An exciton in a dielectric quantum well

Both carriers lie in the midplane of a slab of width L = 0.25, with 4 times its surroundings' permittivity, so v = 1/r + 2Σ 0.6ⁿ/√(r² + 0.0625n²) over n ≥ 1. In excitonic units the relative motion in the continuum plane has H = −½∇² + V, with V = −v. Enclose E, the second level with angular momentum m = 0.

Bounds are rounded outwards (lower ones down, upper ones up), and coefficients so as to lower each tangent and raise the parabola. Gaps and percentages come from the printed numbers.

Near 0, v ≈ 1/r + 7.330, and far out v ≈ 4/r − 0.9375/r³. Since V ≥ −4/r, the Coulomb level with one node, n = 3/2, gives E ≥ −4²/(2·1.5²) = −32/9. V is convex in 1/r, so it lies above its tangent at r = 0.82, −0.788 − 2.782/r. Hence E ≥ −0.788 − 2.782²/(2·1.5²) ≥ −2.508. V is concave in r², so it lies below the parabola −2.288 + 0.1179r² that touches at r = 2.5. Its frequency is ω = √0.2358, so E ≤ −2.288 + 3ω ≤ −0.831.

Some values, each from the unrounded v:
r | r·v | V | tangent | parabola
0.05 | 1.36 | −27.2 | −56.4 | −2.29
0.2 | 2.23 | −11.1 | −14.7 | −2.28
0.4 | 2.87 | −7.16 | −7.74 | −2.27
0.8 | 3.41 | −4.26 | −4.27 | −2.21
1 | 3.55 | −3.55 | −3.57 | −2.17
2 | 3.83 | −1.91 | −2.18 | −1.82
4 | 3.95 | −0.987 | −1.48 | −0.402
8 | 3.99 | −0.498 | −1.14 | 5.26

Temple's E ≥ ⟨H⟩ − variance/(ρ − ⟨H⟩) needs a floor ρ under all but two levels of m = 0. The tangent at r = 1.8, with n = 5/2, gives −0.171 − 3.492²/(2·2.5²) ≥ −1.147. That is used as ρ.

Lehmann's and Ritz's bounds from (1 + (α − 2)r)exp(−αr), with a geometric sequence of α chosen afresh in each row. The moments (uncertified) are Ritz's, and the variance is that of the mixture with the highest Temple bound. Gaps are relative to the binding at the best upper bound.
functions | first α | ratio | ⟨r⟩ | ⟨v⟩ | variance | lower | upper | gap/binding | seconds, given the α
2 | 1.7 | 1.2 | 1.77 | 2.74 | 0.063 | −1.921 | −1.827 | 0.050 | 0.1
3 | 2 | 1.2 | 1.52 | 3.23 | 0.0058 | −1.8685 | −1.8610 | 0.0040 | 0.03
4 | 2 | 1.2 | 1.54 | 3.21 | 0.0053 | −1.8684 | −1.8626 | 0.0031 | 0.04
6 | 2 | 1.2 | 1.55 | 3.19 | 4.3e-4 | −1.86363 | −1.86321 | 2.3e-4 | 0.05
9 | 1 | 1.3 | 1.55 | 3.19 | 5.4e-6 | −1.8632629 | −1.8632562 | 3.6e-6 | 0.09
13 | 0.7 | 1.3 | 1.55 | 3.19 | 1.7e-7 | −1.86325709 | −1.86325688 | 1.1e-7 | 0.1

So −1.86325709 ≤ E ≤ −1.86325688. Half of the variance comes from r < 0.74 with two functions, and from r < 5.0 with 13. Relative to the binding energy, the earlier lower bounds fall short of the best upper one by 91% (Coulomb) and 35% (tangent).

Some low levels:
m, level | tangent | parabola | lower | upper
0, 1 | −8.05 | −4.12 | −6.9736 | −6.9735
1, 1 | −2.508 | −1.645 | −2.3029 | −2.3028
0, 2 | −2.508 | −0.831 | −1.8633 | −1.8632
2, 1 | −1.147 | −0.831 | −1.1061 | −1.1060
1, 2 | −1.147 | −0.486 | −0.9940 | −0.9939
0, 3 | −1.147 | −0.316 | −0.8569 | −0.8568
So 2p lies at least 0.439 below 2s, with which 1/r makes it degenerate. The first two s levels' upper bounds give binding energies in the ratio 3.7, against 9 for 1/r.